Metropolis dynamics of a binary source with two bits of memory

A doubly infinite stationary sequence of bits continues with a 1 after 00, 01, 10 and 11 with probabilities 1/2, 1/3, 1/3 and 1/4. Each site flips at the rate min(1, new probability/old probability). Bound the generator's gap Δ in equilibrium.

All bounds are rounded outwards (lower ones down, upper ones up), and the certificate's g − Σa is rounded down. The percentage width comes from the printed bounds, as does the percentage after “at least”, which is rounded down.

Minus the generator is H = Σhᵢ, where hᵢ flips site i (the dot), and is a projector times the sum g of its two rates:
context | 0 → 1 | 1 → 0 | g
00·00 | 1 | 9/16 | 25/16
00·01 10·00 | 8/9 | 1 | 17/9
00·10 01·00 | 3/4 | 1 | 7/4
00·11 11·00 | 1/2 | 1 | 3/2
01·01 10·10 | 3/8 | 1 | 11/8
01·10 | 27/64 | 1 | 91/64
01·11 11·10 | 9/32 | 1 | 41/32
10·01 | 4/9 | 1 | 13/9
10·11 11·01 | 1/4 | 1 | 5/4
11·11 | 3/16 | 1 | 19/16

Path coupling gives Δ ≥ κ if a one-site difference between two copies always heals faster, by κ, than it spreads. It spreads to a neighbour at the difference of that neighbour's two flip rates. The worst contexts, one for each net rate:
context | healing rate | spreading rates at offsets −2,−1,1,2 | net
1100·0011 | 25/16 | 1/4, 37/72, 37/72, 1/4 | 5/144
0100·0001 | 25/16 | 3/8, 37/72, 1/4, 4/9 | −1/48
0010·0100 | 13/9 | 7/16, 21/64, 21/64, 7/16 | −25/288
0100·0011 | 25/16 | 3/8, 37/72, 37/72, 1/4 | −13/144
0100·0010 | 25/16 | 3/8, 37/72, 37/72, 3/8 | −31/144
So it fails.

On 2 free sites (in parentheses) between fixed ones, the slowest blocks of H are
00(00,01,10,11)01 (and 1 more with this spectrum): [[272,−128,−144,0], [−144,252,0,−108], [−81,0,135,−54], [0,−144,−144,288]]/144, characteristic polynomial x(576x³ − 3788x² + 7657x − 4797), eigenvalues 0, 1.27, 1.95, 3.35
01(00,01,10,11)11 (and 1 more with this spectrum): [[20,−8,−12,0], [−32,41,0,−9], [−32,0,38,−6], [0,−32,−32,64]]/32, characteristic polynomial x(4096x³ − 20864x² + 33416x − 17143), eigenvalues 0, 1.21, 1.38, 2.50
10(00,01,10,11)11 (and 1 more with this spectrum): [[272,−144,−128,0], [−288,360,0,−72], [−288,0,369,−81], [0,−288,−288,576]]/288, characteristic polynomial x(2304x³ − 12616x² + 21814x − 12069), eigenvalues 0, 1.26, 1.57, 2.64
11(00,01,10,11)11: [[8,−4,−4,0], [−16,19,0,−3], [−16,0,19,−3], [0,−16,−16,32]]/16, characteristic polynomial x(16x − 19)(32x² − 118x + 99), eigenvalues 0, 19/16, (59 − √313)/32, (59 + √313)/32

On 3 free sites, the slowest blocks of H are
00(000,001,010,011,100,101,110,111)11 (and 1 more with this spectrum): [[688,−144,−256,0,−288,0,0,0], [−288,688,0,−144,0,−256,0,0], [−288,0,585,−81,0,0,−216,0], [0,−288,−288,720,0,0,0,−144], [−162,0,0,0,342,−72,−108,0], [0,−288,0,0,−288,657,0,−81], [0,0,−288,0,−288,0,630,−54], [0,0,0,−288,0,−288,−288,864]]/288, eigenvalues 0, 1.23, 1.31, 1.98, 2.57, …
11(000,001,010,011,100,101,110,111)11: [[416,−144,−128,0,−144,0,0,0], [−288,432,0,−72,0,−72,0,0], [−288,0,450,−81,0,0,−81,0], [0,−288,−288,630,0,0,0,−54], [−288,0,0,0,432,−72,−72,0], [0,−288,0,0,−288,630,0,−54], [0,0,−288,0,−288,0,630,−54], [0,0,0,−288,0,−288,−288,864]]/288, eigenvalues 0, (59 − √377)/32, 1.25, 1.64, (59 + √377)/32, …

A short certificate, checked exactly, is M = 0.5{h₁,h₂} + 0.5{h₂,h₃} + {h₁,h₃} + ΣᵢΣ_P aᵢ(P) g(P) Pᵢ ≥ 0, where h = Σg(P) P, with one projector P for each context:
context | g | a₁, a₂, a₃ | g − Σa
00·00 | 25/16 | 0.25, 0.09, 0.23 | 0.9925
00·01 | 17/9 | 0.4, 0.05, 0.44 | 0.998
00·10 | 7/4 | 0.3, 0.2, 0.26 | 0.99
00·11 | 3/2 | −0.2, 0.5, 0.21 | 0.99
01·00 | 7/4 | 0.25, 0.2, 0.31 | 0.99
01·01 | 11/8 | 0.17, 0.15, 0.06 | 0.995
01·10 | 91/64 | 0.4, −0.3, 0.33 | 0.991875
01·11 | 41/32 | 0.4, −0.2, 0.09 | 0.99125
10·00 | 17/9 | 0.44, 0.04, 0.41 | 0.998
10·01 | 13/9 | 0.2, 0.1, 0.15 | 0.994
10·10 | 11/8 | 0.05, 0.17, 0.16 | 0.995
10·11 | 5/4 | 0, 0, 0.26 | 0.99
11·00 | 3/2 | 0.22, 0.5, −0.21 | 0.99
11·01 | 5/4 | 0.26, −0.05, 0.05 | 0.99
11·10 | 41/32 | 0.1, −0.2, 0.39 | 0.99125
11·11 | 19/16 | 0, 0.2, −0.01 | 0.9975
The anticommutators have total weight 1 at each distance up to 2, as in H², and farther terms commute and have products ≥ 0. So the translates of M add up to at most H² − 0.99H, and Δ ≥ 0.99.

The transfer matrix on 00, 01, 10, 11 is [[6,6,0,0], [0,0,8,4], [8,4,0,0], [0,0,9,3]]/12. From (x − 1)(72x³ + 18x² + 11x + 1) = 0 its top eigenvalue is 1, with left vector (12, 9, 9, 4) and right (1, 1, 1, 1). So P(000) = 3/17, P(001) = 3/17, P(010) = 3/17, P(011) = 3/34, P(100) = 3/17, P(101) = 3/34, P(110) = 3/34, P(111) = 1/34.

Upper bounds. A test function Σₓe^(ikx)uₓ gives Δ ≤ f/S, its Dirichlet form over its variance, per site. Below, [w] is 1 where the string w occurs and 0 elsewhere. For u = [0] at k = 2π/3, f sums probability × rate × |change|² over one direction of each move that contributes: 0(1→0)1 3/34 × 1 × 1; 00(1→0)00 4/51 × 9/16 × 1; 00(1→0)01 2/51 × 1 × 1; 10(1→0)0 1/17 × 1 × 1; 1(1→0) 2/17 × 1 × 1. S is the Fourier sum of the covariances at all distances. The best few distinct bounds from each length of string, with k the best multiple of π/2 or π/3 for each u:
u | mean | covariance at distance 0, 1, … | k | S | f | Δ ≤
[0] | 21/34 | 273/1156, −33/1156, −33/1156 | 2π/3 | 0.3079 | 71/204 | 1.14
[00] | 6/17 | 66/289, 15/289, −21/578 | π/2 | 0.313 | 47/102 | 1.48
[01] | 9/34 | 225/1156, −81/1156, −13/1156 | 2π/3 | 0.299 | 89/204 | 1.46
[001] | 3/17 | 42/289, −9/289, −9/289 | π/2 | 1461/6817 | 27/68 | 1.86
[010] | 3/17 | 42/289, −9/289, 7/867 | 2π/3 | 0.189 | 29/96 | 1.60
[1001] | 3/34 | 93/1156, −9/1156, −9/1156, 41/3468 | 2π/3 | 0.122 | 91/408 | 1.83
Optimizing u on 3, 4, 5, 7, 9 sites (4, 8, 16, 64, 256 parameters, 0.6 s) gives Δ ≤ 1.0921, 1.0901, 1.0880, 1.0879, 1.0879 at k = 29π/48.

Lower bounds. Let εₘ be the least nonzero level of m consecutive terms with the worst fixed boundary. Terms more than 2 apart commute, so their products are ≥ 0, and ‖h‖ ≤ 17/9. Squaring the block and adding its translates, as Knabe did, then gives Δ ≥ (mεₘ − 2² × 17/9)/(m − 2). Gosset and Mozgunov's weights j(m + 1 − j) on the terms give (225/196)(ε₈ − 136/135) at m = 8. More flexibly, a semidefinite program makes Σᵢⱼhᵢhⱼ/(m − |i − j|) − γΣhᵢ/m + Y⊗1 − 1⊗Y ≥ 0 on the block, where Y acts on the excited states of m − 1 terms, within each class of strings that they connect. Over all translates Y cancels and only distant products are missing, so H² ≥ γH and Δ ≥ γ.
m | largest matrix | εₘ ≥ | that boundary | Knabe | Gosset–Mozgunov | unknowns in Y | γ | seconds
3 | 8 | 1.234 | 00…11 | none | none | 96 | 1.060 | 0.08
4 | 16 | 1.182 | 10…11 | none | none | 448 | 1.077 | 0.1
5 | 32 | 1.168 | 11…11 | none | none | 1920 | 1.0860 | 1
6 | 64 | 1.151 | 11…11 | none | none | – | not run | 0.05
7 | 128 | 1.147 | 00…00 | 0.0946 | none | – | not run | 0.1
8 | 256 | 1.132 | 11…11 | 0.250 | 0.143 | – | not run | 0.4

What mattered at m = 5. Each version of that inequality is limited by a worst block state (uncertified), whose products at distance 0, 1, … add up to about the best γ, in units of its energy. With Y = 0 it has 26, 2, 44, 2, 26% of its energy on successive terms, whereas Y forces equal shares.
version | % of its energy in the leading contexts | products by distance | γ
Y = 0 | 00·00: 13, 00·11: 13, 11·00: 13, 10·11: 8, the rest: 53 | 1.493, −0.087, −0.420, 0.003, 0.001 | 0.989
no products beyond distance 2 | 00·00: 15, 00·10: 12, 01·00: 12, 00·01: 9, the rest: 52 | 1.593, −0.156, −0.368 | 1.069
full | 00·00: 15, 00·10: 12, 01·00: 12, 00·01: 11, the rest: 50 | 1.609, −0.160, −0.369, 0.004, 0.002 | 1.0860

So 1.0860 ≤ Δ ≤ 1.0879, a width of 0.17% of the upper bound. The level ε₈ exceeds Δ by at least 4.0%.